# A lower bound that keeps the on-site repulsion, by freezing one spin at a time: H₇⁻ on a cubic lattice with spacing 0.80 Å

H₇⁻, on the sites (0,0,0), (0,0,1), (0,1,1), (1,0,0), (1,0,1), (1,1,0), (2,0,1) of a cubic lattice with spacing 0.80 Å. We keep all 8 electrons, in 7 atom-centred combinations of RHF/6-31G orbitals. They are 1 = s(H1), 2 = s(H2), 3 = s(H3), 4 = s(H4), 5 = s(H5), 6 = s(H6), 7 = s(H7). Only the Coulomb integrals (pp|qq) are kept, and the mean field of the others is included in h.

H = Σ h_pq E_pq + ½ Σ (pq|rs) (E_pq E_rs − δ_qr E_ps), where E_pq = a†_p↑ a_q↑ + a†_p↓ a_q↓. It is defined by these rounded integrals, in units of 10 millihartree, with h_pq = h_qp and (pq|rs) = (qp|rs) = (rs|pq). Any others are zero.
h11 = −283, h22 = −292, h33 = −270, h44 = −307, h55 = −321, h66 = −276, h77 = −246, h12 = −35, h13 = −9, h14 = −37, h15 = 2, h16 = −9, h17 = 7, h23 = −31, h24 = −2, h25 = −42, h26 = 8, h27 = 9, h34 = 8, h35 = −11, h36 = −24, h37 = 1, h45 = −37, h46 = −31, h47 = −10, h56 = −9, h57 = −34, h67 = −5
(11|11) = 83, (11|22) = 49, (11|33) = 37, (11|44) = 48, (11|55) = 38, (11|66) = 37, (11|77) = 26, (22|22) = 92, (22|33) = 46, (22|44) = 37, (22|55) = 52, (22|66) = 31, (22|77) = 28, (33|33) = 73, (33|44) = 32, (33|55) = 39, (33|66) = 39, (33|77) = 26, (44|44) = 91, (44|55) = 51, (44|66) = 46, (44|77) = 39, (55|55) = 97, (55|66) = 38, (55|77) = 50, (66|66) = 72, (66|77) = 32, (77|77) = 78

Proved bounds are rounded outwards, gaps and percentages come from the printed bounds, and a number after “at most” is rounded up. Means, estimates and other approximate numbers below are rounded one at a time, so a list of them can miss its exact total in the last digit, and one that shows as zero may just be small.

The aim is to bound the lowest energy E of 8 electrons from below, by an argument whose matrices have only one row for each orbital. Write n1 = E_11, T12 = E_12 + E_21 and so on, and |A|² = A†A.

## A trial state

For an upper bound use a Gutzwiller state ψ. Start from the determinant with these molecular orbitals, given as unnormalized combinations of orbitals 1 to 7:
two electrons in each of (50, 30, −3, 34, 11, 1, −18), (−8, 12, 0, 15, 41, −1, 50), (−4, 28, 50, −21, 7, 10, −7) and (1, −22, 12, 21, −5, 50, 4)
Expand it in occupations of the original orbitals, and multiply each term by g_p for every doubly occupied p, with g = (0.8, 0.85, 0.8, 0.85, 0.9, 0.8, 0.7).
Summing exactly over its 1225 determinants gives, for the occupations and the main hops,
⟨n1⟩ ≈ 1.04, ⟨n2⟩ ≈ 1.11, ⟨n3⟩ ≈ 1.33, ⟨n4⟩ ≈ 1.07, ⟨n5⟩ ≈ 0.93, ⟨n6⟩ ≈ 1.40, ⟨n7⟩ ≈ 1.12, ⟨T12⟩ ≈ 0.97, ⟨T13⟩ ≈ −0.29, ⟨T14⟩ ≈ 1.33, ⟨T16⟩ ≈ 0.05, ⟨T17⟩ ≈ −1.04, ⟨T23⟩ ≈ 1.03, ⟨T25⟩ ≈ 1.00, ⟨T26⟩ ≈ −0.88, ⟨T27⟩ ≈ −0.27, ⟨T34⟩ ≈ −0.84, ⟨T35⟩ ≈ 0.25, ⟨T36⟩ ≈ 1.23, ⟨T45⟩ ≈ 0.58, ⟨T46⟩ ≈ 0.96, ⟨T47⟩ ≈ 0.37, ⟨T56⟩ ≈ −0.21, ⟨T57⟩ ≈ 1.55, ⟨T67⟩ ≈ 0.10
The one-electron part of H has the mean −2582.78 and the repulsion 1162.53, both rounded up, so E ≤ −1420.25.

## Dropping the fluctuations

Measure the charges from round values near their means, δn = n − (1.1, 1.1, 1.3, 1.1, 0.9, 1.4, 1.1), and let W = ½ Σ (pp|qq) δn_p δn_q, summed over all p and q. Then
H − W = −1434.37 + 36.2 n1 + 38.6 n2 + 33.2 n3 + 35.9 n4 + 31.8 n5 + 34.3 n6 + 26.7 n7 − 35 T12 − 9 T13 − 37 T14 + 2 T15 − 9 T16 + 7 T17 − 31 T23 − 2 T24 − 42 T25 + 8 T26 + 9 T27 + 8 T34 − 11 T35 − 24 T36 + T37 − 37 T45 − 31 T46 − 10 T47 − 9 T56 − 34 T57 − 5 T67
Call the matrix of this one-electron operator F. Its eigenvalues, rounded down and checked exactly, are −57.14, −3.29, 11.16, 23.94, 59, 89.11 and 113.88. The Coulomb matrix (pp|qq) is positive definite, so dropping W and filling the lowest levels gives Onsager's bound, E ≥ −1434.37 − 2·57.14 − 2·3.29 + 2·11.16 + 2·23.94 = −1485.03.

That is about 64.78 below the upper bound, and ⟨W⟩ in ψ accounts for 60.01 of it, because hopping keeps the charges fluctuating:
⟨δn1²⟩ ≈ 0.43, ⟨δn2²⟩ ≈ 0.44, ⟨δn3²⟩ ≈ 0.39, ⟨δn4²⟩ ≈ 0.44, ⟨δn5²⟩ ≈ 0.43, ⟨δn6²⟩ ≈ 0.37, ⟨δn7²⟩ ≈ 0.39

## How much on-site repulsion can be kept

The next argument can handle on-site terms ½ u_p δn_p², so take as much of them out of W as leaves the rest a sum of squares. Then Σ u_p c_p² can't exceed Σ (pp|qq) c_p c_q for any charges c that add up to zero. The tightest limits from moving one charge between two orbitals, along with the tightest for each orbital, are
u1 + u2 ≤ 77, u1 + u4 ≤ 78, u2 + u3 ≤ 73, u3 + u6 ≤ 67, u4 + u6 ≤ 71, u5 + u7 ≤ 75
W is smallest on a pattern of charges near c = (0, 1, −2, −1, 0, 2, 0), which gives the limit u2 + 4 u3 + u4 + 4 u6 ≤ 261.
Each unit of u_p gains about ½ ⟨δn_p²⟩, and the estimates here use unrounded values. Equal values can go up to about 26.0, for an estimated gain of 37.9. By this estimate, it is better to spend where the fluctuation is largest for its coefficient in these limits. Within the limits from every possible c, we maximize a weighted sum of the √(u_p + ū), where ū is the limit for equal values. We try weighting by the fluctuations, and then by how fast each u_p raises the next argument's bound, and keep the u with the higher bound. Tuning numerically gives
u = (28, 27, 27, 30, 18, 23, 44), with an estimated gain of 40.8.
The δn add up to zero, so eliminate δn7 from W′ = W − ½ Σ u_p δn_p² and complete the square in each of the others in turn. The weights are about 19, 10, 6.1, 2.2, 0.94 and 0.33, all positive, so W′ ≥ 0, and dropping it leaves a Hubbard model.

## Freezing one spin at a time

Let z_p = n_p − 1 and s_pσ = 2 a†_pσ a_pσ − 1, which is ±1. Then ½ u_p z_p² = Δ_p (1 + s_p↑ s_p↓), with Δ = u/4. Following Langer and Mattis, give half of this interaction to each spin. The up electrons then move in a potential ±Δ_p that the down electrons set:
K↑ = Σ M_pq (a†_p↑ a_q↑ − ½ δ_pq), with M_pq = f_pq + δ_pq Δ_p s_p↓,
and likewise for K↓. Off the diagonal, f = F. On it, f_pp = F_pp − u_p z̄_p − μ − v_p, where z̄ = z − δn is roughly the mean of z, and μ is a chemical potential, which is tuned, and usually puts zero between the filled and empty eigenvalues of f, or near a half-filled one. The terms v_p z_p are held back to cancel ones that the squares will produce, so v is adjusted to match those, both before and after the squares are rounded. Take
Δ = (7, 6.75, 6.75, 7.5, 4.5, 5.75, 11)
z̄ = (0.1, 0.1, 0.3, 0.1, −0.1, 0.4, 0.1)
μ = 39
v = (0, −0.6, −2.4, −0.3, 0.1, −2.2, −1.8)
Then f has the diagonal (−5.6, −2.5, −11.5, −5.8, −5.5, −11.7, −14.9). The constant gains tr F + Σ Δ + ½ Σ u z̄² + μ Σ z, and becomes −1434.37 + 236.7 + 49.25 + 3.79 + 39 = −1105.63. So
H ≥ K↑ + K↓ − 1105.63 − 0.6 z2 − 2.4 z3 − 0.3 z4 + 0.1 z5 − 2.2 z6 − 1.8 z7

For two vectors χ and φ, let C = Σ χ_p a_p↑ and B = Σ (Mφ)_p a_p↑. The s_p↓ commute with every a_q↑, so B†B + BB† is just |Mφ|², and the terms with six fermion operators cancel between these two squares:
|wC + B|² + |wC† − B†|² = w² |χ|² + |Mφ|² + w ([C†, B] + [B†, C])
If the χ and φ run over dual bases, the commutators add up to 4K↑. Since s² = 1, |Mφ|² = φ·Qφ + 2 Σ Δ_p φ_p (fφ)_p s_p↓, where Q = f² + Δ². So, dividing by 4w and adding the two spins,
K↑ + K↓ ≥ −Σ (w |χ|² + φ·Qφ/w)/2 − Σ r_p z_p, with r_p = Δ_p Σ φ_p (fφ)_p/w,
where the unlabelled sums run over the basis, and each member has its own w > 0. Call the first sum the cost. The lower triangle of Q, rounded, is
1: 2889
2: 544, 4151
3: 1144, 1012, 1982
4: 555, 2280, 1398, 3957
5: 2759, 303, 1357, 959, 4546
6: 1186, 1340, 236, 1051, 1382, 1958
7: −121, 975, 46, 1351, 734, 734, 1755

## Choosing the basis

The simplest choice makes χ = φ each orbital in turn, with w = √Q_pp. The cost is then about 53.8 + 64.4 + 44.5 + 62.9 + 67.4 + 44.2 + 41.9 = 379.1, which would give about −1484.7 if the terms in z still cancelled. That wastes the off-diagonal part of Q. Replacing the basis vector φ⁽ᵏ⁾ by φ⁽ᵏ⁾ − x φ⁽ʲ⁾, and χ⁽ʲ⁾ by χ⁽ʲ⁾ + x χ⁽ᵏ⁾, keeps the bases dual. To second order it is best at x = Q_jk/(w_j (w_j + w_k)), where it gains Q_jk²/(2 w_j w_k (w_j + w_k)). These are the pairs with a Q_jk that is not rounded to zero, or the twelve largest if there are more, worked out from the unrounded Q.

| j, k | x | estimated gain |
| --- | --- | --- |
| 1, 3 | 0.22 | 2.78 |
| 1, 5 | 0.42 | 8.67 |
| 1, 6 | 0.23 | 3.02 |
| 2, 3 | 0.14 | 1.64 |
| 2, 4 | 0.28 | 5.04 |
| 2, 6 | 0.19 | 2.90 |
| 2, 7 | 0.14 | 1.66 |
| 3, 4 | 0.29 | 3.25 |
| 3, 5 | 0.27 | 2.74 |
| 4, 6 | 0.16 | 1.85 |
| 4, 7 | 0.20 | 3.30 |
| 5, 6 | 0.18 | 2.87 |

No basis can bring the cost below the trace of √Q, which is about 337.2. That is reached when Σ w χχᵀ = √Q, so take the χ from completing squares in √Q, which to first order gives the x above. We choose the basis before the last adjustment of v, and so with a Q slightly different from the one shown. The dual vectors φ form a triangular matrix. Round it to one decimal, move entries below its diagonal by 0.1 where that lowers the cost, and drop those that gain almost nothing. The χ are then the exact duals of the φ, and are shown rounded. Each w is near √(φ·Qφ/|χ|²), and each cost (w |χ|² + φ·Qφ/w)/2 is rounded up.

| φ | χ | φ·Qφ | w | cost |
| --- | --- | --- | --- | --- |
| (1, 0, 0, 0, 0, 0, 0) | (1, 0.1, 0.21, 0.083, 0.5193, 0.2382, −0.0877) | 2889.4 | 46 | 63.5 |
| (−0.1, 1, 0, 0, 0, 0, 0) | (0, 1, 0.1, 0.23, −0.067, 0.196, 0.132) | 4071 | 60 | 67.63 |
| (−0.2, −0.1, 1, 0, 0, 0, 0) | (0, 0, 1, 0.3, 0.13, −0.157, −0.13) | 1501 | 36 | 41.52 |
| (0, −0.2, −0.3, 1, 0, 0, 0) | (0, 0, 0, 1, 0.1, 0.11, 0.231) | 2672 | 50 | 53.61 |
| (−0.5, 0.1, −0.1, −0.1, 1, 0, 0) | (0, 0, 0, 0, 1, 0.1, 0.21) | 2285 | 47 | 49.08 |
| (−0.2, −0.2, 0.2, −0.1, −0.1, 1, 0) | (0, 0, 0, 0, 0, 1, 0.1) | 1017 | 32 | 32.06 |
| (0.2, −0.1, 0.2, −0.2, −0.2, −0.1, 1) | (0, 0, 0, 0, 0, 0, 1) | 936.5 | 31 | 30.61 |

They give r ≈ (−0.056, −0.627, −2.448, −0.272, 0.065, −2.150, −1.739). Since |z_p| ≤ 1, what is left of Σ (v_p − r_p) z_p is at least −0.31. Hence
E ≥ −1105.63 − 63.5 − 67.63 − 41.52 − 53.61 − 49.08 − 32.06 − 30.61 − 0.31 = −1443.95
which closes 63% of the gap between Onsager's bound and the upper bound.

## Where the slack is

The lower bound is at most 23.70 below the upper bound. Evaluating each nonnegative part in ψ shows where that slack lies.

| part | slack |
| --- | --- |
| W′, the repulsion that was dropped | 19.20 |
| the squares of the first row | 0.37 |
| the squares of the second row | 0.52 |
| the squares of the third row | 0.48 |
| the squares of the fourth row | 0.68 |
| the squares of the fifth row | 0.76 |
| the squares of the sixth row | 0.64 |
| the squares of the seventh row | 0.72 |
| rounding, and the leftover terms in z | 0.33 |

## Result

So −1443.95 ≤ E ≤ −1420.25 is proved for this Hamiltonian. The window is 23.70 wide (about 237 millihartree). Diagonalizing in floating point gives E ≈ −1421.61, which isn't part of the proof.

# The same method for H₇⁻ on a cubic lattice with spacing 0.95 Å

H₇⁻, on the sites (0,0,0), (0,0,1), (0,1,1), (1,0,0), (1,0,1), (1,1,0), (2,0,1) of a cubic lattice with spacing 0.95 Å. We keep all 8 electrons, in 7 atom-centred combinations of RHF/6-31G orbitals. They are 1 = s(H1), 2 = s(H2), 3 = s(H3), 4 = s(H4), 5 = s(H5), 6 = s(H6), 7 = s(H7). Only the Coulomb integrals (pp|qq) are kept, and the mean field of the others is included in h.

H = Σ h_pq E_pq + ½ Σ (pq|rs) (E_pq E_rs − δ_qr E_ps), where E_pq = a†_p↑ a_q↑ + a†_p↓ a_q↓. It is defined by these rounded integrals, in units of 10 millihartree, with h_pq = h_qp and (pq|rs) = (qp|rs) = (rs|pq). Any others are zero.
h11 = −260, h22 = −269, h33 = −248, h44 = −281, h55 = −292, h66 = −253, h77 = −226, h12 = −27, h13 = −6, h14 = −28, h15 = 2, h16 = −7, h17 = 4, h23 = −24, h24 = −1, h25 = −31, h26 = 6, h27 = 6, h34 = 6, h35 = −7, h36 = −18, h37 = 1, h45 = −27, h46 = −24, h47 = −7, h56 = −6, h57 = −27, h67 = −4
(11|11) = 79, (11|22) = 44, (11|33) = 33, (11|44) = 44, (11|55) = 34, (11|66) = 33, (11|77) = 22, (22|22) = 86, (22|33) = 42, (22|44) = 33, (22|55) = 47, (22|66) = 28, (22|77) = 25, (33|33) = 70, (33|44) = 28, (33|55) = 34, (33|66) = 35, (33|77) = 23, (44|44) = 85, (44|55) = 45, (44|66) = 42, (44|77) = 35, (55|55) = 90, (55|66) = 34, (55|77) = 45, (66|66) = 69, (66|77) = 28, (77|77) = 75

The aim is to bound the lowest energy E of 8 electrons from below, by an argument whose matrices have only one row for each orbital.

## A trial state

For an upper bound use a Gutzwiller state ψ. Start from the determinant with these molecular orbitals, given as unnormalized combinations of orbitals 1 to 7:
two electrons in each of (50, 30, −3, 34, 11, 0, −15), (−7, 9, −1, 12, 37, 0, 50), (−4, 28, 50, −19, 7, 9, −6) and (0, −21, 12, 22, −5, 50, 3)
Expand it in occupations of the original orbitals, and multiply each term by g_p for every doubly occupied p, with g = (0.75, 0.8, 0.75, 0.8, 0.9, 0.75, 0.6).
Summing exactly over its 1225 determinants gives, for the occupations and the main hops,
⟨n1⟩ ≈ 1.06, ⟨n2⟩ ≈ 1.09, ⟨n3⟩ ≈ 1.35, ⟨n4⟩ ≈ 1.05, ⟨n5⟩ ≈ 0.94, ⟨n6⟩ ≈ 1.39, ⟨n7⟩ ≈ 1.11, ⟨T12⟩ ≈ 1.02, ⟨T13⟩ ≈ −0.31, ⟨T14⟩ ≈ 1.35, ⟨T16⟩ ≈ −0.05, ⟨T23⟩ ≈ 1.06, ⟨T25⟩ ≈ 0.92, ⟨T26⟩ ≈ −0.86, ⟨T27⟩ ≈ −0.23, ⟨T34⟩ ≈ −0.77, ⟨T35⟩ ≈ 0.21, ⟨T36⟩ ≈ 1.19, ⟨T45⟩ ≈ 0.50, ⟨T46⟩ ≈ 1.03, ⟨T47⟩ ≈ 0.30, ⟨T56⟩ ≈ −0.20, ⟨T57⟩ ≈ 1.60
The one-electron part of H has the mean −2315.438 and the repulsion 1044.817, both rounded up, so E ≤ −1270.62.

## Dropping the fluctuations

Measure the charges from round values near their means, δn = n − (1.1, 1.1, 1.4, 1, 0.9, 1.4, 1.1), and let W = ½ Σ (pp|qq) δn_p δn_q, summed over all p and q. Then
H − W = −1299.18 + 27 n1 + 31.8 n2 + 30.4 n3 + 23.2 n4 + 22.8 n5 + 28.6 n6 + 17.6 n7 − 27 T12 − 6 T13 − 28 T14 + 2 T15 − 7 T16 + 4 T17 − 24 T23 − T24 − 31 T25 + 6 T26 + 6 T27 + 6 T34 − 7 T35 − 18 T36 + T37 − 27 T45 − 24 T46 − 7 T47 − 6 T56 − 27 T57 − 4 T67
Its eigenvalues, rounded down and checked exactly, are −42.68, −2.73, 7.22, 21.14, 43.1, 69.1 and 86.22. The Coulomb matrix (pp|qq) is positive definite, so dropping W and filling the lowest levels gives Onsager's bound, E ≥ −1299.18 − 2·42.68 − 2·2.73 + 2·7.22 + 2·21.14 = −1333.28.

That is about 62.66 below the upper bound, and ⟨W⟩ in ψ accounts for 55.98 of it, because hopping keeps the charges fluctuating:
⟨δn1²⟩ ≈ 0.41, ⟨δn2²⟩ ≈ 0.43, ⟨δn3²⟩ ≈ 0.37, ⟨δn4²⟩ ≈ 0.42, ⟨δn5²⟩ ≈ 0.41, ⟨δn6²⟩ ≈ 0.36, ⟨δn7²⟩ ≈ 0.36

## How much on-site repulsion can be kept

The next argument can handle on-site terms ½ u_p δn_p², so take as much of them out of W as leaves the rest a sum of squares. Then Σ u_p c_p² can't exceed Σ (pp|qq) c_p c_q for any charges c that add up to zero. The tightest limits from moving one charge between two orbitals, along with the tightest for each orbital, are
u1 + u2 ≤ 77, u1 + u4 ≤ 76, u2 + u3 ≤ 72, u3 + u6 ≤ 69, u4 + u6 ≤ 70, u5 + u7 ≤ 75
W is smallest on a pattern of charges near c = (0, −1, 2, 1, 0, −2, 0), which gives the limit u2 + 4 u3 + u4 + 4 u6 ≤ 269.
Equal values can go up to about 26.8, for an estimated gain of 37.0. Tuning numerically gives
u = (29, 26, 26, 28, 23, 26, 41), with an estimated gain of 39.1.
With these values, the rest of W is smallest on a pattern of charges near c = (1, 1, −3, −3, 0, 3, 1), which gives the limit u1 + u2 + 9 u3 + 9 u4 + 9 u6 + u7 ≤ 830.
The δn add up to zero, so eliminate δn7 from W′ = W − ½ Σ u_p δn_p² and complete the square in each of the others in turn. The weights are about 20, 10, 6.9, 2.6, 1.1 and 0.55, all positive, so W′ ≥ 0, and dropping it leaves a Hubbard model.

## Freezing one spin at a time

Take
Δ = (7.25, 6.5, 6.5, 7, 5.75, 6.5, 10.25)
z̄ = (0.1, 0.1, 0.4, 0, −0.1, 0.4, 0.1)
μ = 29
v = (−0.2, −0.5, −1.9, −0.7, 0, −2.4, −1.5)
Then f has the diagonal (−4.7, 0.7, −7.1, −5.1, −3.9, −8.4, −14). The constant gains tr F + Σ Δ + ½ Σ u z̄² + μ Σ z, and becomes −1299.18 + 181.4 + 49.75 + 4.755 + 29 = −1034.275. So
H ≥ K↑ + K↓ − 1034.275 − 0.2 z1 − 0.5 z2 − 1.9 z3 − 0.7 z4 − 2.4 z6 − 1.5 z7

The lower triangle of Q, rounded, is
1: 1693
2: 200, 2382
3: 667, 425, 1115
4: 351, 1267, 733, 2250
5: 1552, 42, 728, 509, 2556
6: 682, 761, 71, 596, 756, 1150
7: −73, 608, 30, 847, 511, 410, 1148

## Choosing the basis

The simplest choice makes χ = φ each orbital in turn, with w = √Q_pp. The cost is then about 41.1 + 48.8 + 33.4 + 47.4 + 50.6 + 33.9 + 33.9 = 289.1, which would give about −1323.4 if the terms in z still cancelled. That wastes the off-diagonal part of Q. These are the pairs with a Q_jk that is not rounded to zero, or the twelve largest if there are more, worked out from the unrounded Q.

| j, k | x | estimated gain |
| --- | --- | --- |
| 1, 3 | 0.22 | 2.17 |
| 1, 5 | 0.41 | 6.31 |
| 1, 6 | 0.22 | 2.22 |
| 2, 4 | 0.27 | 3.61 |
| 2, 6 | 0.19 | 2.11 |
| 2, 7 | 0.15 | 1.35 |
| 3, 4 | 0.27 | 2.10 |
| 3, 5 | 0.26 | 1.87 |
| 4, 6 | 0.15 | 1.36 |
| 4, 7 | 0.22 | 2.74 |
| 5, 6 | 0.18 | 1.97 |
| 5, 7 | 0.12 | 0.90 |

No basis can bring the cost below the trace of √Q, which is about 258.0. That is reached when Σ w χχᵀ = √Q, so take the χ from completing squares in √Q, which to first order gives the x above.

| φ | χ | φ·Qφ | w | cost |
| --- | --- | --- | --- | --- |
| (1, 0, 0, 0, 0, 0, 0) | (1, 0, 0.2, 0.06, 0.54, 0.22, −0.124) | 1693 | 35 | 48.67 |
| (0, 1, 0, 0, 0, 0, 0) | (0, 1, 0.1, 0.23, −0.08, 0.195, 0.132) | 2381.7 | 46 | 51.76 |
| (−0.2, −0.1, 1, 0, 0, 0, 0) | (0, 0, 1, 0.3, 0.2, −0.15, 0.01) | 862.5 | 27 | 31.54 |
| (0, −0.2, −0.3, 1, 0, 0, 0) | (0, 0, 0, 1, 0, 0.1, 0.21) | 1550 | 38 | 40.43 |
| (−0.5, 0.1, −0.2, 0, 1, 0, 0) | (0, 0, 0, 0, 1, 0.1, 0.31) | 1310 | 34 | 38.07 |
| (−0.2, −0.2, 0.2, −0.1, −0.1, 1, 0) | (0, 0, 0, 0, 0, 1, 0.1) | 595.4 | 24 | 24.53 |
| (0.3, −0.1, 0.1, −0.2, −0.3, −0.1, 1) | (0, 0, 0, 0, 0, 0, 1) | 562 | 24 | 23.71 |

They give r ≈ (−0.25, −0.54, −1.94, −0.65, 0.06, −2.35, −1.45). Since |z_p| ≤ 1, what is left of Σ (v_p − r_p) z_p is at least −0.34. Hence
E ≥ −1034.275 − 48.67 − 51.76 − 31.54 − 40.43 − 38.07 − 24.53 − 23.71 − 0.34 = −1293.325
which closes 64% of the gap between Onsager's bound and the upper bound.

## Where the slack is

The lower bound is at most 22.71 below the upper bound.

| part | slack |
| --- | --- |
| W′, the repulsion that was dropped | 16.91 |
| the squares of the first row | 0.64 |
| the squares of the second row | 0.66 |
| the squares of the third row | 0.71 |
| the squares of the fourth row | 0.75 |
| the squares of the fifth row | 0.99 |
| the squares of the sixth row | 0.89 |
| the squares of the seventh row | 0.77 |
| rounding, and the leftover terms in z | 0.39 |

## Result

So, rounding outwards, −1293.33 ≤ E ≤ −1270.62 is proved for this Hamiltonian. The window is 22.71 wide (about 227 millihartree). Diagonalizing in floating point gives E ≈ −1271.99, which isn't part of the proof.

# The same method for H₇⁻ on a cubic lattice with spacing 1.40 Å

H₇⁻, on the sites (0,0,0), (0,0,1), (0,1,1), (1,0,0), (1,0,1), (1,1,0), (2,0,1) of a cubic lattice with spacing 1.40 Å. We keep all 8 electrons, in 7 atom-centred combinations of RHF/6-31G orbitals. They are 1 = s(H1), 2 = s(H2), 3 = s(H3), 4 = s(H4), 5 = s(H5), 6 = s(H6), 7 = s(H7). Only the Coulomb integrals (pp|qq) are kept, and the mean field of the others is included in h.

H = Σ h_pq E_pq + ½ Σ (pq|rs) (E_pq E_rs − δ_qr E_ps), where E_pq = a†_p↑ a_q↑ + a†_p↓ a_q↓. It is defined by these rounded integrals, in units of 10 millihartree, with h_pq = h_qp and (pq|rs) = (qp|rs) = (rs|pq). Any others are zero.
h11 = −211, h22 = −219, h33 = −199, h44 = −225, h55 = −231, h66 = −203, h77 = −183, h12 = −14, h13 = −2, h14 = −14, h15 = 1, h16 = −2, h17 = 2, h23 = −13, h25 = −15, h26 = 2, h27 = 3, h34 = 2, h35 = −3, h36 = −8, h37 = 1, h45 = −13, h46 = −13, h47 = −3, h56 = −2, h57 = −14, h67 = −1
(11|11) = 69, (11|22) = 34, (11|33) = 25, (11|44) = 34, (11|55) = 25, (11|66) = 25, (11|77) = 16, (22|22) = 73, (22|33) = 33, (22|44) = 25, (22|55) = 35, (22|66) = 21, (22|77) = 18, (33|33) = 64, (33|44) = 21, (33|55) = 26, (33|66) = 27, (33|77) = 17, (44|44) = 74, (44|55) = 34, (44|66) = 34, (44|77) = 26, (55|55) = 76, (55|66) = 25, (55|77) = 35, (66|66) = 64, (66|77) = 21, (77|77) = 67

The aim is to bound the lowest energy E of 8 electrons from below, by an argument whose matrices have only one row for each orbital.

## A trial state

For an upper bound use a Gutzwiller state ψ. Start from the determinant with these molecular orbitals, given as unnormalized combinations of orbitals 1 to 7:
two electrons in each of (50, 26, −6, 28, 11, −1, −8), (−6, 5, −2, 8, 29, 0, 50), (−6, 31, 50, −14, 9, 8, −5) and (−3, −18, 11, 26, −2, 50, 0)
Expand it in occupations of the original orbitals, and multiply each term by g_p for every doubly occupied p, with g = (0.6, 0.7, 0.55, 0.65, 0.8, 0.55, 0.4).
Summing exactly over its 1225 determinants gives, for the occupations and the main hops,
⟨n1⟩ ≈ 1.20, ⟨n2⟩ ≈ 1.15, ⟨n3⟩ ≈ 1.28, ⟨n4⟩ ≈ 1.03, ⟨n5⟩ ≈ 0.94, ⟨n6⟩ ≈ 1.29, ⟨n7⟩ ≈ 1.12, ⟨T12⟩ ≈ 1.01, ⟨T14⟩ ≈ 1.19, ⟨T23⟩ ≈ 1.13, ⟨T25⟩ ≈ 0.78, ⟨T36⟩ ≈ 1.06, ⟨T45⟩ ≈ 0.41, ⟨T46⟩ ≈ 1.21, ⟨T57⟩ ≈ 1.53
The one-electron part of H has the mean −1785.46 and the repulsion 804.03, both rounded up, so E ≤ −981.43.

## Dropping the fluctuations

Measure the charges from round values near their means, δn = n − (1.2, 1.2, 1.3, 1, 0.9, 1.3, 1.1), and let W = ½ Σ (pp|qq) δn_p δn_q, summed over all p and q. Then
H − W = −1035.385 + 17.2 n1 + 19.4 n2 + 20 n3 + 13.5 n4 + 10.2 n5 + 18.1 n6 + 4.9 n7 − 14 T12 − 2 T13 − 14 T14 + T15 − 2 T16 + 2 T17 − 13 T23 − 15 T25 + 2 T26 + 3 T27 + 2 T34 − 3 T35 − 8 T36 + T37 − 13 T45 − 13 T46 − 3 T47 − 2 T56 − 14 T57 − T67
Its eigenvalues, rounded down and checked exactly, are −19.3, −2.54, 5.51, 14.89, 21.6, 37.42 and 45.69. The Coulomb matrix (pp|qq) is positive definite, so dropping W and filling the lowest levels gives Onsager's bound, E ≥ −1035.385 − 2·19.3 − 2·2.54 + 2·5.51 + 2·14.89 = −1038.265.

That is about 56.84 below the upper bound, and ⟨W⟩ in ψ accounts for 45.32 of it, because hopping keeps the charges fluctuating:
⟨δn1²⟩ ≈ 0.34, ⟨δn2²⟩ ≈ 0.38, ⟨δn3²⟩ ≈ 0.33, ⟨δn4²⟩ ≈ 0.35, ⟨δn5²⟩ ≈ 0.32, ⟨δn6²⟩ ≈ 0.32, ⟨δn7²⟩ ≈ 0.26

## How much on-site repulsion can be kept

The next argument can handle on-site terms ½ u_p δn_p², so take as much of them out of W as leaves the rest a sum of squares. Then Σ u_p c_p² can't exceed Σ (pp|qq) c_p c_q for any charges c that add up to zero. The tightest limits from moving one charge between two orbitals, along with the tightest for each orbital, are
u1 + u2 ≤ 74, u1 + u4 ≤ 75, u2 + u3 ≤ 71, u3 + u6 ≤ 74, u4 + u6 ≤ 70, u5 + u7 ≤ 73
W is smallest on a pattern of charges near c = (−2, 2, 0, 2, −2, −1, 1), which gives the limit 4 u1 + 4 u2 + 4 u4 + 4 u5 + u6 + u7 ≤ 513.
Equal values can go up to about 28.4, for an estimated gain of 32.7. Tuning numerically gives
u = (31, 27, 30, 28, 22, 28, 42), with an estimated gain of 33.8.
With these values, the rest of W is smallest on a pattern of charges near c = (2, 0, −3, −3, 1, 3, 0), which gives the limit 4 u1 + 9 u3 + 9 u4 + u5 + 9 u6 ≤ 932.
The δn add up to zero, so eliminate δn7 from W′ = W − ½ Σ u_p δn_p² and complete the square in each of the others in turn. The weights are about 16, 7.4, 4.9, 2.7, 0.69 and 0.37, all positive, so W′ ≥ 0, and dropping it leaves a Hubbard model.

## Freezing one spin at a time

Take
Δ = (7.75, 6.75, 7.5, 7, 5.5, 7, 10.5)
z̄ = (0.2, 0.2, 0.3, 0, −0.1, 0.3, 0.1)
μ = 17
v = (−1.3, −0.4, −1.6, −0.2, −0.1, −2, −3.8)
Then f has the diagonal (−4.7, −2.6, −4.4, −3.3, −4.5, −5.3, −12.5). The constant gains tr F + Σ Δ + ½ Σ u z̄² + μ Σ z, and becomes −1035.385 + 103.3 + 52 + 4.09 + 17 = −858.995. So
H ≥ K↑ + K↓ − 858.995 − 1.3 z1 − 0.4 z2 − 1.6 z3 − 0.2 z4 − 0.1 z5 − 2 z6 − 3.8 z7

The lower triangle of Q, rounded, is
1: 487
2: 115, 655
3: 187, 151, 327
4: 115, 330, 153, 607
5: 365, 86, 196, 149, 655
6: 186, 143, 35, 153, 195, 323
7: −48, 122, −16, 216, 233, 79, 487

## Choosing the basis

The simplest choice makes χ = φ each orbital in turn, with w = √Q_pp. The cost is then about 22.1 + 25.6 + 18.1 + 24.6 + 25.6 + 18.0 + 22.1 = 156.1, which would give about −1015.1 if the terms in z still cancelled. That wastes the off-diagonal part of Q. These are the pairs with a Q_jk that is not rounded to zero, or the twelve largest if there are more, worked out from the unrounded Q.

| j, k | x | estimated gain |
| --- | --- | --- |
| 1, 3 | 0.21 | 1.09 |
| 1, 5 | 0.35 | 2.47 |
| 1, 6 | 0.21 | 1.09 |
| 2, 3 | 0.14 | 0.56 |
| 2, 4 | 0.26 | 1.72 |
| 3, 4 | 0.20 | 0.61 |
| 3, 5 | 0.25 | 0.95 |
| 4, 5 | 0.12 | 0.35 |
| 4, 6 | 0.15 | 0.62 |
| 4, 7 | 0.19 | 0.92 |
| 5, 6 | 0.17 | 0.95 |
| 5, 7 | 0.19 | 1.01 |

No basis can bring the cost below the trace of √Q, which is about 142.7. That is reached when Σ w χχᵀ = √Q, so take the χ from completing squares in √Q, which to first order gives the x above.

| φ | χ | φ·Qφ | w | cost |
| --- | --- | --- | --- | --- |
| (1, 0, 0, 0, 0, 0, 0) | (1, 0.1, 0.21, 0.14, 0.44, 0.25, −0.13) | 487.2 | 19 | 25.62 |
| (−0.1, 1, 0, 0, 0, 0, 0) | (0, 1, 0.1, 0.21, 0.02, 0.113, 0.13) | 637 | 24 | 26.29 |
| (−0.2, −0.1, 1, 0, 0, 0, 0) | (0, 0, 1, 0.1, 0.2, −0.07, −0.1) | 252.2 | 15 | 16.4 |
| (−0.1, −0.2, −0.1, 1, 0, 0, 0) | (0, 0, 0, 1, 0, 0.1, 0.2) | 470 | 21 | 22.22 |
| (−0.4, 0, −0.2, 0, 1, 0, 0) | (0, 0, 0, 0, 1, 0.1, 0.4) | 405.3 | 19 | 21.79 |
| (−0.2, −0.1, 0.1, −0.1, −0.1, 1, 0) | (0, 0, 0, 0, 0, 1, 0) | 217 | 15 | 14.74 |
| (0.3, −0.1, 0.2, −0.2, −0.4, 0, 1) | (0, 0, 0, 0, 0, 0, 1) | 255 | 16 | 15.97 |

They give r ≈ (−1.23, −0.44, −1.61, −0.23, −0.12, −2.05, −3.81). Since |z_p| ≤ 1, what is left of Σ (v_p − r_p) z_p is at least −0.23. Hence
E ≥ −858.995 − 25.62 − 26.29 − 16.4 − 22.22 − 21.79 − 14.74 − 15.97 − 0.23 = −1002.255
which closes 63% of the gap between Onsager's bound and the upper bound.

## Where the slack is

The lower bound is at most 20.83 below the upper bound.

| part | slack |
| --- | --- |
| W′, the repulsion that was dropped | 11.51 |
| the squares of the first row | 1.19 |
| the squares of the second row | 1.12 |
| the squares of the third row | 1.47 |
| the squares of the fourth row | 0.94 |
| the squares of the fifth row | 1.44 |
| the squares of the sixth row | 1.11 |
| the squares of the seventh row | 1.74 |
| rounding, and the leftover terms in z | 0.28 |
| rounding of the total and of the rows above | 0.03 |

## Result

So, rounding outwards, −1002.26 ≤ E ≤ −981.43 is proved for this Hamiltonian. The window is 20.83 wide (about 208 millihartree). Diagonalizing in floating point gives E ≈ −982.96, which isn't part of the proof.